A moment bootstrap for the spinless model with two repulsions on the anisotropic triangular lattice at n = 1/2

Spinless fermions move on an infinite two-dimensional lattice. The bond vectors, in the lattice basis, are of four types:
  α (sides): (1,0), (0,1), with t = 1, V = 6
  β (one diagonal): (1,1), with t = 0.3, V = 1.8
  γ (farther pairs): (1,−1), with t = 0, V = 3
  δ (farther pairs): (2,1), (1,2), with t = 0, V = 3
Each site has twelve bonds.

  H = Σ_bonds [−t T_ij + V q_i q_j],

with T_ij = c†_i c_j + h.c. and q_i = n_i − ½. There are n = 1/2 fermions per site, and e is the ground-state energy per site. Which families of operators raise the lower bound on e most?

Bounds on e are rounded outwards (lower ones down, upper ones up), and a tiny safety margin can shift even round values. Gaps and percentages come from the rounded bounds.

For any operators O_a, the matrix ⟨O_a† O_b⟩ is positive semidefinite. The expectation values (moments) of a ground state averaged over the symmetries of H obey this. So the least energy of all symmetric moments that do, and that have the given density, is a lower bound, which a sum of squares certifies. Sites are named by position, so 10 is the site at (1,0). The equation of motion
  [c(22), H] = −0.3 [c(11) + c(33)] − [c(12) + c(21) + c(23) + c(32)] + 3 [q(01) + q(10) + q(13) + q(31) + q(34) + q(43)] c(22) + 1.8 [q(11) + q(33)] c(22) + 6 [q(12) + q(21) + q(23) + q(32)] c(22)
suggests which O to try.

Positive density matrices on single bonds, kept throughout, give e ≥ −8.0001. At that optimum the amplitudes g = ⟨c†_i c_j⟩ around a site have Σg² = 6 × 0.500² + 6 × 0.000² ≈ 1.500, above Pauli's limit ⟨n⟩(1 − ⟨n⟩) = 0.500 × 0.500 ≈ 0.250. Operators are taken from windows: those of radius 0 to 2, counted in bonds, around the sites 00 01 02 11 12 hold 5, 27 and 67 sites. Taking as O every c_i and c†_i in the largest window gives −6.5443. With windows of radius 0, 1 and 2 this bound is −6.7441, −6.5671 and −6.5443.

Upper bounds come from trial states. Uncorrelated sites, filled at random, have energy 0. A Hartree–Fock state in a doubled cell (densities that differ by up to 0.98 on equivalent sites) gives e ≤ −3.3966. Separate strips holding 3/4 of the bonds, in matrix-product states of bond dimension 20, give e ≤ −2.7740. A gap is the distance from a lower bound to −3.3966, relative to the energy 3.3966 gained over the uncorrelated sites.

Each round now tries every remaining family and keeps the best. One-site operators fill the window of radius 1, and the others that of radius 0, which has 9 bonds. Here a pair i, j is a bond; a triple i, j, k is any three connected sites; l is two bonds from i. Adjoints are included. The 6-site ρ is the density matrix of the sites 00 01 02 10 11 12. Trials above a size limit were skipped. Each entry is the rise of the rounded lower bound, in percent of the distance 3.1477 from −6.5443 to the upper bound, and 0 stands for anything under 0.05.
family | new moments at first | round 1 | round 2 | round 3
{n_i, c†_i c_j} | 97 | 98.1 | 0.6 | 0
c_i c_j | 20 | 26.8 | 0 | 0
q_i c_j | 264 | 98.3 | kept | kept
q_i q_j | 6 | 76.8 | 0 | 0
c†_i c_j c_k | 909 | 0 | 0.6 | not tried
q_i q_j c_k | 938 | 96.4 | 1.2 | kept
c_i c_j c_k | 75 | 76.8 | 0.2 | 0
c†_i c_l | 1 | 0 | 0 | 0
c_i c_l | 1 | 0 | 0 | 0
q_i c_l | 72 | 0 | 0.4 | 0
6-site ρ | 232 | 96.8 | 0.4 | 0.1
Once q_i c_j is in, the gain from c†_i c_j c_k grows from 0% to 0.6%. Most of what {n_i, c†_i c_j} offered in round 1 is also supplied by q_i c_j. Most of what 6-site ρ offered in round 1 is also supplied by q_i c_j.

In the ladder each row adds to those above it. The last columns are some uncertified means at one optimum. Sums and limits use their unrounded values.
added | moments | largest matrix | seconds for this solve alone | lower bound | gap | T_ij on α | q_i q_j on α | T_ij on β | q_i q_j on β | q_i q_j on γ | Σg² | Pauli's limit
bonds only | 9 | 2 | <0.1 | −8.0001 | 136% | 1.000 | −0.250 | 1.000 | −0.250 | −0.250 | 1.500 | 0.250
c_i | 76 | 67 | <0.1 | −6.5443 | 93% | 0.405 | −0.250 | 0.112 | −0.250 | −0.250 | 0.192 | 0.250
q_i c_j | 340 | 85 | 0.2 | −3.4516 | 1.6% | 0.148 | −0.231 | 0.003 | 0.226 | 0.209 | 0.022 | 0.250
q_i q_j c_k | 1231 | 115 | 1 | −3.4152 | 0.55% | 0.119 | −0.240 | 0.0004 | 0.236 | 0.236 | 0.014 | 0.250
6-site ρ | 1379 | 115 | 2 | −3.4116 | 0.44% | 0.115 | −0.240 | 0.0003 | 0.237 | 0.237 | 0.013 | 0.250
all the others at once | 2342 | 147 | 6 | −3.4087 | 0.36% | 0.111 | −0.241 | 0.0003 | 0.238 | 0.238 | 0.012 | 0.250

From the bound −3.4116 after round 3, leaving out c_i costs 0.0849; q_i c_j costs 0.0775; q_i q_j c_k costs 0.0272; 6-site ρ costs 0.0036.

The gap 0.0121 of the best bound splits among the terms of H by the difference of their uncertified means:
term | coefficient per site | mean in the bound | in the best trial state | part of the gap
T_ij on α bonds | −2 | 0.11087 | 0.09523 | 0.03128
q_i q_j on α bonds | 12 | −0.24076 | −0.24309 | −0.02796
T_ij on β bonds | −0.3 | 0.00028 | 0.00000 | 0.00008
q_i q_j on β bonds | 1.8 | 0.23761 | 0.24080 | 0.00574
q_i q_j on γ bonds | 3 | 0.23772 | 0.24080 | 0.00924
q_i q_j on δ bonds | 6 | −0.23977 | −0.24082 | −0.00630
These approximate parts add up to 0.01208.

Result: −3.4087 ≤ e ≤ −3.3966, a gap of 0.36%.